Choosing N-representability conditions beyond P, Q and G: the valence electrons of MnH⁻ at 2.25 Å

MnH⁻, with its nuclei 2.25 Å apart along z. We keep 9 electrons in 7 localized ROHF/def2-SVP orbitals of the quartet, and freeze the other 18. Filled in the mean field: 1 = dxy(Mn), 2 = s(Mn), 3 = s(H). Half filled: 4 = dyz(Mn), 5 = dxz(Mn), 6 = dx²−y²(Mn). Empty: 7 = dz²(Mn).

H = Σ h_pq E_pq + ½ Σ (pq|rs)(E_pq E_rs − δ_qr E_ps), where E_pq = a_p†a_q + b_p†b_q, and a and b annihilate up and down electrons. Our bounds are for this finite model, defined by these rounded integrals, with h_pq = h_qp, (pq|rs) = (qp|rs) = (rs|pq) and all others zero. All energies are in millihartree.
h11 = −4598, h22 = −2224, h33 = −2257, h44 = −4681, h55 = −4681, h66 = −4640, h77 = −4492, h23 = −62, h27 = 181, h37 = −440
(11|11) = 838, (11|22) = 314, (11|33) = 256, (11|44) = 792, (11|55) = 792, (11|66) = 813, (11|77) = 745, (22|22) = 247, (22|33) = 188, (22|44) = 316, (22|55) = 316, (22|66) = 315, (22|77) = 309, (33|33) = 480, (33|44) = 266, (33|55) = 266, (33|66) = 257, (33|77) = 284, (44|44) = 880, (44|55) = 811, (44|66) = 802, (44|77) = 791, (55|55) = 880, (55|66) = 802, (55|77) = 791, (66|66) = 861, (66|77) = 755, (77|77) = 796
(12|12) = 6, (13|13) = 1, (14|14) = 33, (15|15) = 33, (16|16) = 18, (17|17) = 36, (23|23) = 11, (24|24) = 5, (25|25) = 5, (26|26) = 6, (27|27) = 8, (34|34) = 2, (35|35) = 2, (36|36) = 1, (37|37) = 28, (45|45) = 34, (46|46) = 34, (47|47) = 22, (56|56) = 34, (57|57) = 22, (67|67) = 37
(11|23) = −6, (11|27) = −34, (11|37) = 85, (22|23) = −10, (22|27) = −2, (22|37) = 21, (33|23) = 45, (33|27) = −11, (33|37) = −37, (44|23) = −5, (44|26) = −3, (44|27) = −35, (44|36) = 2, (44|37) = 93, (44|67) = 17, (55|23) = −5, (55|26) = 3, (55|27) = −35, (55|36) = −2, (55|37) = 93, (55|67) = −17, (66|23) = −6, (66|27) = −34, (66|37) = 87, (77|23) = −3, (77|27) = −34, (77|37) = 90
(12|13) = −1, (12|17) = −4, (12|45) = 3, (13|17) = 5, (13|45) = −2, (14|35) = 2, (14|56) = 15, (14|57) = 8, (15|34) = 2, (15|46) = −15, (15|47) = 8, (17|45) = −17, (23|27) = −2, (23|37) = −6, (24|47) = −1, (25|57) = −1, (26|36) = −1, (26|67) = −4, (27|37) = −5, (34|46) = −2, (34|47) = 4, (35|56) = 2, (35|57) = 4, (36|67) = 5, (46|47) = −8, (56|57) = 8

How cheaply can we bound the energy E of the lowest quartet to within 1.5? The variational 2-RDM (two-electron reduced density matrix) lower bound, or bootstrap, is a semidefinite program. Its unknowns are the one- and two-body moments (expectation values), and it minimizes ⟨H⟩ under conditions that the true state meets. The moments that it finds, the minimizer, need not be those of any state. They can be taken real, and averaged over spin rotations and the changes of orbitals' signs that leave H unchanged. For an open shell, averaging over rotations makes the program smaller but the bound weaker. We start with the sum rules ⟨N⟩ = 9, ⟨E_pq N⟩ = 9⟨E_pq⟩ and ⟨S²⟩ = 15/4, and with ⟨O†O⟩ ≥ 0 for every O that removes two electrons (the P condition), adds two (Q) or moves one (G). At each step we try further conditions, going on to larger ones, up to a limit, if none gains much. We shortlist them by their results, and from that list keep the cheapest that meets the target, or else the cheapest that gains at least half as much as the best.

For orbital 1, say, α1 = a1†a1, β1 = b1†b1, α1′ = 1 − α1, n1 = E11, m1 = 2 − n1, q1 = n1 − 1, S1 is its spin, and z1, s1 and d1 project on zero, single and double occupation. A configuration lists the number of electrons in each orbital. The upper bound comes from a trial state, here an equal mixture of the two degenerate lowest quartet eigenvectors, at −17148.10. Its main configurations, with their weights rounded down, are 1222110 43.6%, 1221210 43.6%, 1221012 3.0%, 1220112 3.0%, 0222111 1.5%, 0221211 1.5%. Numbers are computed in floating point unless they are called proved. Proved bounds are rounded outwards. Unproved energies and gains can be off by 1 in their last digit, as we round them so that they add up. Working uses the printed numbers, an expectation value given without working uses the unrounded moments, and a 0 may be a small number rounded.

Step 1. P, Q and G give −17189.83, which leaves a gap of 41.73. We show a few of the moments, rounded, in units of 10⁻³. We mostly pick ones that differ a lot from the trial state's, or that a test below depends on.
moment | meaning | trial state | minimizer
n7 | electrons in dz²(Mn) | 189 | 565
q1 | excess electrons in dxy(Mn) | −31 | 95
s1 | dxy(Mn) singly occupied | 968 | 675
s5 | dxz(Mn) singly occupied | 500 | 658
q1q6 | excess electrons in dxy(Mn) times excess electrons in dx²−y²(Mn) | 0 | −270
q5n7 | excess electrons in dxz(Mn) times electrons in dz²(Mn) | −28 | −402
E76² | a pair from dx²−y²(Mn) to dz²(Mn) | 0 | −296
Against the trial state, the minimizer changes the terms of H that move no electrons by −6.9. Among the others, it saves most on moving a pair from dx²−y²(Mn) to dz²(Mn) (−10.9), then a pair from dxy(Mn) to dz²(Mn) (−10.3), then two electrons from dyz(Mn) and dxz(Mn) to dxy(Mn) and dz²(Mn) (−5.5).

Erdahl's T1 condition is ⟨O†O + OO†⟩ ≥ 0 for any sum O of products of three annihilators. The three-body terms cancel. T2 is like T1, but for products of a creator followed by two annihilators. The negative eigenvalues of the whole T1 matrix, over spin orbitals, add up to −1815 in those units, with most weight on products of the orbitals 447 (13%), 557 (13%), 467 (9%) and 567 (9%). Those of T2 add up to −5929, led by 1†47 (4%), 1†57 (4%), 6†47 (4%) and 6†57 (4%).

To find the numbered tests, we scan thousands of simple inequalities at the minimizer, and pick a few that it breaks, favouring short ones with a large estimated gain. For contrast, we sometimes add one that it meets.

(1) An odd number of electrons in s(Mn) and dz²(Mn) leaves a net spin. With Y = m2 + 2 q5 + n7 − 1 and T = S2 + S7, Y + 2Tz is odd, so its square is at least 1, and averaging over rotations gives 3Y² + 4T² ≥ 3.
⟨Y²⟩ = ⟨5 − m2 − 4 q5 − n7 + 2 z2 − 4 s5 + 2 d7 + 4 m2q5 + 2 m2n7 + 4 q5n7⟩ = 5000 − 2 − 4(129) − 565 + 2(0) − 4(658) + 2(274) + 4(0) + 2(4) + 4(−402) = 233
⟨T²⟩ = ⟨¾ s2 + ¾ s7 + 2 S2·S7⟩ = ¾(2) + ¾(18) + 2(−1) = 13
⟨3Y² + 4T² − 3⟩ = 3(233) + 4(13) − 3000 = −2249, which is impossible. The trial state gives 424.

(2) X = q1 + q6, the electrons in dxy(Mn) and dx²−y²(Mn) less 2, takes integer values, so X² ≥ X.
⟨X⟩ = ⟨q1 + q6⟩ = 95 + 88 = 183
⟨X²⟩ = ⟨2 − s1 − s6 + 2 q1q6⟩ = 2000 − 675 − 717 + 2(−270) = 68
⟨½X(X − 1)⟩ = ½(68) − ½(183) = −57.5, which is impossible. The trial state gives 63.

T2′ extends T2 by letting each of its two squares add its own single annihilators, on any of the same orbitals, to O. Braces limit O to some orbitals. Three sets in braces give the orbitals for each of O's three factors. Doublet or quartet limits O to that spin. We can ask that a few orbitals have a positive reduced density matrix, with only the electron numbers and spins that the other orbitals can complete. Its higher moments are new unknowns, shared with any other condition on those orbitals.
A condition's cost is its number of Lagrange multipliers: one for an equation or inequality, and r(r + 1)/2 for each spin block with r rows, which makes 3724 for P, Q and G. Its least eigenvalue is that of its matrix at the current minimizer, in the moments' units, with a row for each distinct product of operators. Its gain is the rise in the bound when we add it and solve again. A density matrix has a row for each allowed state. Higher moments are chosen to make the least eigenvalue as large as possible, even where kept conditions share them.
To search for good orbitals for a type of condition, we estimate the gains of many choices, solve with up to three of the most promising, and list the best. Other candidates may just take the orbitals of a numbered test. In all we solve with 14 conditions, and list 8.
condition | cost | least eigenvalue | gain
density matrix of {1,6} | 14 | −11 | 0.63
density matrix of {2,5,7} | 77 | −9.0 | 0.59
T2 on {6,7}†{4,5}{6,7} | 172 | −143 | 0.86
(1) for every choice of orbitals | 210 | – | 0.61
T2 on {4,6,7} | 423 | −171 | 1.01
density matrix of {1,5,6,7} | 437 | −7.9 | 6.66
T2′ on {1,6,7} | 606 | −123 | 1.90
quartet T1 | 630 | 27 | 0.00
We keep the density matrix of {1,5,6,7}, and the gap falls to 35.07.

Step 2.
moment | meaning | trial state | minimizer
n7 | electrons in dz²(Mn) | 189 | 903
S4·S7 | spin correlation of dyz(Mn) and dz²(Mn) | 7 | −351
E51E74 | electrons from dxy(Mn) to dxz(Mn) and from dyz(Mn) to dz²(Mn) | 0 | −560
E71E45 | electrons from dxy(Mn) to dz²(Mn) and from dxz(Mn) to dyz(Mn) | 83 | 310
E71E54 | electrons from dxy(Mn) to dz²(Mn) and from dyz(Mn) to dxz(Mn) | 83 | 505

The negative eigenvalues of T1 add up to −1926, led by 467 (19%), 456 (10%), 146 (9%) and 114 (9%). Those of T2 add up to −7226, led by 6†47 (5%), 7†46 (5%), 4†67 (4%) and 5†46 (3%).

(3) This tests the amplitude for moving two electrons from dxy(Mn) and dyz(Mn) to dxz(Mn) and dz²(Mn) with the T2 operators u = E71a1, v = E45a1 and w = E54a1, writing (u,v) for ⟨u†v + vu†⟩.
(u,u) = ⟨½ + ½ q1 − ½ s1 − ½ q1n7⟩ = 500 + ½(1) − ½(999) − ½(1) = 0.5
(v,v) = ⟨½ − ½ q1q4 + ½ q1q5 − ½ q4q5 − 2 S4·S5⟩ = 500 − ½(0) + ½(0) − ½(12) − 2(−186) = 866
(w,w) = ⟨½ + ½ q1q4 − ½ q1q5 − ½ q4q5 − 2 S4·S5⟩ = 500 + ½(0) − ½(0) − ½(12) − 2(−186) = 866
(u,v) = ⟨½ E71E54⟩ = ½(505) = 252.5
(u,w) = ⟨½ E71E45⟩ = ½(310) = 155
(v,w) = ⟨E54²⟩ = −7
For O = 4u − v − w, (O,O) = 16(0.5) + 866 + 866 − 8(252.5) − 8(155) + 2(−7) = −1534, which is impossible. The trial state gives 591.

(4) This tests the amplitude for moving two electrons from dxy(Mn) and dyz(Mn) to dxz(Mn) and dz²(Mn) with the T2 operators u = b7†a1b1, v = b4†a1b5 and w = b5†a1b4.
(u,u) = ⟨α1β1β7′ + α1′β1′β7⟩ = ⟨½ + ½ q1 − ½ s1 − ½ q1n7⟩ = 500 + ½(1) − ½(999) − ½(1) = 0.5
(v,v) = ⟨α1β4′β5 + α1′β4β5′⟩ = ⟨¼ − ¼ q1q4 + ¼ q1q5 − ¼ q4q5 + ⅓ S1·S4 − ⅓ S1·S5 − ⅓ S4·S5⟩ = 250 − ¼(0) + ¼(0) − ¼(12) + ⅓(136) − ⅓(9) − ⅓(−186) ≈ 351
(w,w) = ⟨α1β4β5′ + α1′β4′β5⟩ = ⟨¼ + ¼ q1q4 − ¼ q1q5 − ¼ q4q5 − ⅓ S1·S4 + ⅓ S1·S5 − ⅓ S4·S5⟩ = 250 + ¼(0) − ¼(0) − ¼(12) − ⅓(136) + ⅓(9) − ⅓(−186) ≈ 267
(u,v) = ⟨−b5†b7†b4b1⟩ = ⟨−⅙ E51E74 + ⅙ E71E54⟩ = −⅙(−560) + ⅙(505) = 177.5
(u,w) = ⟨−b4†b7†b5b1⟩ = ⟨−⅙ E41E75 + ⅙ E71E45⟩ = −⅙(−37) + ⅙(310) ≈ 58
(v,w) = 0
For O = 6u − 2v − w, (O,O) = 36(0.5) + 4(351) + 267 − 24(177.5) − 12(58) + 4(0) = −3267, which is impossible. The trial state gives 1326.

(5) Let F be the part of H on dx²−y²(Mn) and dz²(Mn), with the mean field of electrons outside (1 in orbital 1, 2 in orbital 2, 2 in orbital 3, 1 in orbital 4, 1 in orbital 5), which makes h66 = −1129, h77 = −1055 and h67 = 0.
Diagonalizing it for each number of electrons and spin that can occur there, and rounding down to eighths, shows that F is at least: (0, 0) 0, (1, ½) −1129, (2, 0) −1411.125, (2, 1) −1466, (3, ½) −979, (4, 0) 235.
With X = n6 + n7 − 2 and T = S6 + S7, it follows that F ≥ L = −1412 + 73 X + 375 X² − 27 T². This is a subsystem constraint.
As plain numbers, the minimizer has ⟨F⟩ = −1392.29, ⟨X⟩ = −0.0863, ⟨X²⟩ = 0.1956 and ⟨T²⟩ = 1.7937, so ⟨F − L⟩ = −1392.29 + 1412 − 73(−0.0863) − 375(0.1956) + 27(1.7937) ≈ 1.09, so it holds. The trial state gives 4.35.

We solve with 22 conditions, and list 11.
condition | cost | least eigenvalue | gain
(5) alone | 1 | – | 0.00
(3) with any coefficients | 6 | −92 | 0.71
quartet T1 on {1,2,3,4,5} | 55 | 214 | 0.00
T2′ on {1,2} | 81 | 0.09 | 0.00
T2 on {4,5,7}†{1}{1,4,5} | 141 | −133 | 1.03
T2 on {4,5,6}†{1,4}{1,7} | 276 | −180 | 0.76
T2 on {4,6,7} | 423 | −209 | 0.24
density matrix of {1,4,5,7} | 437 | −12 | 3.15
T2′ on {1,6,7} | 606 | 0.15 | 0.00
quartet T1 | 630 | 77 | 0.00
T1 on {1,4,5,6,7} | 875 | −191 | 11.42
The last addition has cut the gain of T2′ on {1,6,7} from 1.90 to 0.00. We keep T1 on {1,4,5,6,7}, and the gap falls to 23.65.

Step 3.
moment | meaning | trial state | minimizer
n7 | electrons in dz²(Mn) | 189 | 441
q5 | excess electrons in dxz(Mn) | 439 | 162
S3·S5 | spin correlation of s(H) and dxz(Mn) | 0 | −11
S3·S6 | spin correlation of s(H) and dx²−y²(Mn) | 0 | −11
E64E15 | electrons from dyz(Mn) to dx²−y²(Mn) and from dxz(Mn) to dxy(Mn) | 0 | 184

The negative eigenvalues of T1 add up to −65, led by 377 (12%), 277 (11%), 466 (6%) and 566 (6%). Those of T2 add up to −668, led by 1†47 (5%), 1†57 (5%), 6†57 (4%) and 6†47 (4%).

(6) The spin of s(H) can't pair fully with dyz(Mn), dxz(Mn) and dx²−y²(Mn) at once. They have spin j ≤ 3/2, and its product with a spin ½ is at least −(j + 1)/2. So S3·(S4 + S5 + S6) ≥ −(5/4) s3.
⟨(5/4) s3 + S3·S4 + S3·S5 + S3·S6⟩ = (5/4)(15) + (−11) + (−11) + (−11) = −14.25, which is impossible. The trial state gives 3. Mixing in 14.25/17.25 ≈ 83% of the trial state would repair it, so alone it can close at most that much of the gap.

(7) W = 3 S3·S6 + 2 S3·S5 vanishes unless s(H) has an unpaired electron. If only orbital 6 has one too, W ≥ −9/4, and if only 5 has, W ≥ −3/2. If both have, W is 5/4 in the quartet and −5/4 ± ½√7 in the doublets. So, rounding down, W ≥ −(21/8) s3.
⟨(21/8) s3 + 3 S3·S6 + 2 S3·S5⟩ = (21/8)(15) + 3(−11) + 2(−11) ≈ −15.6, which is impossible. The trial state gives 6.3. So alone it can close at most 15.6/21.9 ≈ 71% of the gap.

We solve with 29 conditions, and list 12. From a long list like this one we also drop some at random, but never the best of all.
condition | cost | least eigenvalue | gain
(6) alone | 1 | – | 0.33
(7) alone | 1 | – | 0.13
density matrix of {3,5,6} | 77 | −0.26 | 0.18
T2′ on {1,2} | 81 | 1.5 | 0.00
quartet T1 on {1,2,3,4,5,6} | 210 | 275 | 0.00
density matrices of {2,6,7}, {3,4,7}, {3,5,7} and {3,6,7} | 308 | −1.2 | 0.78
density matrix of {1,4,5,7} | 437 | −1.5 | 1.21
density matrix of {1,4,5,6} | 437 | −2.4 | 3.44
density matrix of {3,4,5,6} | 437 | −0.13 | 0.41
density matrices of {1,4,5,6} and {3,4,5,7} | 874 | −2.4 | 4.61
quartet T2 on {1,2,3,4,5,6,7}†{2,4,5,6,7}{3,4,5,6,7} | 5565 | −2.9 | 0.18
T2′ on {1,2,3,4,5,6,7}†{1,4,5,6,7}{1,4,5,6,7} | 20440 | −57 | 8.18
We keep the density matrices of {1,4,5,6} and {3,4,5,7}, and the gap falls to 19.04.

Step 4.
moment | meaning | trial state | minimizer
n7 | electrons in dz²(Mn) | 189 | 540
q4 | excess electrons in dyz(Mn) | 439 | 160
q5 | excess electrons in dxz(Mn) | 439 | 139
E14E65 | electrons from dyz(Mn) to dxy(Mn) and from dxz(Mn) to dx²−y²(Mn) | 0 | −89
E51E74 | electrons from dxy(Mn) to dxz(Mn) and from dyz(Mn) to dz²(Mn) | 0 | −181
Against the trial state, the minimizer changes the terms of H that move no electrons by +11.9. Among the others, it saves most on moving two electrons from dyz(Mn) and dxz(Mn) to dxy(Mn) and dx²−y²(Mn) (−5.2), then two electrons from dxy(Mn) and dyz(Mn) to dxz(Mn) and dz²(Mn) (−4.6), then two electrons from dxy(Mn) and dxz(Mn) to dyz(Mn) and dz²(Mn) (−4.3).

The negative eigenvalues of T1 add up to −41, led by 277 (10%), 567 (7%), 467 (7%) and 566 (7%). Those of T2 add up to −399, led by 1†47 (6%), 1†57 (6%), 4†14 (5%) and 6†47 (5%).

(8) Let T = S2 + S3 + S6, the spin of s(Mn), s(H) and dx²−y²(Mn), and X = s6 − s2 − s3. If just 6 is singly occupied, X = 1 and a spin is left over, so T² ≥ ¾. Otherwise X ≤ 0. So T² ≥ ¾X.
⟨T² − ¾X⟩ = ⟨(3/2) s2 + (3/2) s3 + 2 S2·S3 + 2 S2·S6 + 2 S3·S6⟩ = (3/2)(10) + (3/2)(7) + 2(0) + 2(−6) + 2(−5) = 3.5, so it holds. The trial state gives 6.7.

condition | cost | least eigenvalue | gain
density matrices of {1,2,3}, {1,2,4}, {2,6,7} and {3,6,7} | 308 | −0.14 | 0.17
quartet T1 | 630 | 100 | 0.00
T2 on {1,4,5,6,7} | 9150 | −54 | 2.54
T2′ on {1,2,3,4,5,6,7}†{1,4,5,6,7}{1,4,5,6,7} | 20440 | −57 | 5.84
We keep T2′ on {1,2,3,4,5,6,7}†{1,4,5,6,7}{1,4,5,6,7}, and the gap falls to 13.20.

In one more step we solve with 4 conditions, but the one that we would keep narrows the gap by under 1%. We stop without it.

These four additions cost 22626, and fall short of the target. Leaving out each addition in turn would lose 1.19, 0.41, 2.27 and 5.84. For comparison, P, Q and G would leave 25.41 with all of T1 at a cost of 6958, or 17.32 with all of T2′ at a cost of 74781.

For the member of the multiplet with Sz = S, which S₊ annihilates, instead of the average over rotations, P, Q and G alone would cost 10675 and leave an energy gap of 0.18.

For the conditions that we kept, the Lagrange multipliers write H as a constant plus terms with nonnegative expectation values (a sum-of-squares certificate, too long to print). Rounding them and the trial state, checking in exact arithmetic and rounding the result outwards proves −17161.31 ≤ E ≤ −17148.09.
Evaluating the certificate in the trial state shows where the remaining gap is, rounded so as to add up: 0.16 in P, 0.22 in Q, 0.05 in G, 0.55 in the density matrix of {1,5,6,7}, 1.29 in T1 on {1,4,5,6,7}, 3.00 in the density matrices of {1,4,5,6} and {3,4,5,7} and 7.93 in T2′ on {1,2,3,4,5,6,7}†{1,4,5,6,7}{1,4,5,6,7}.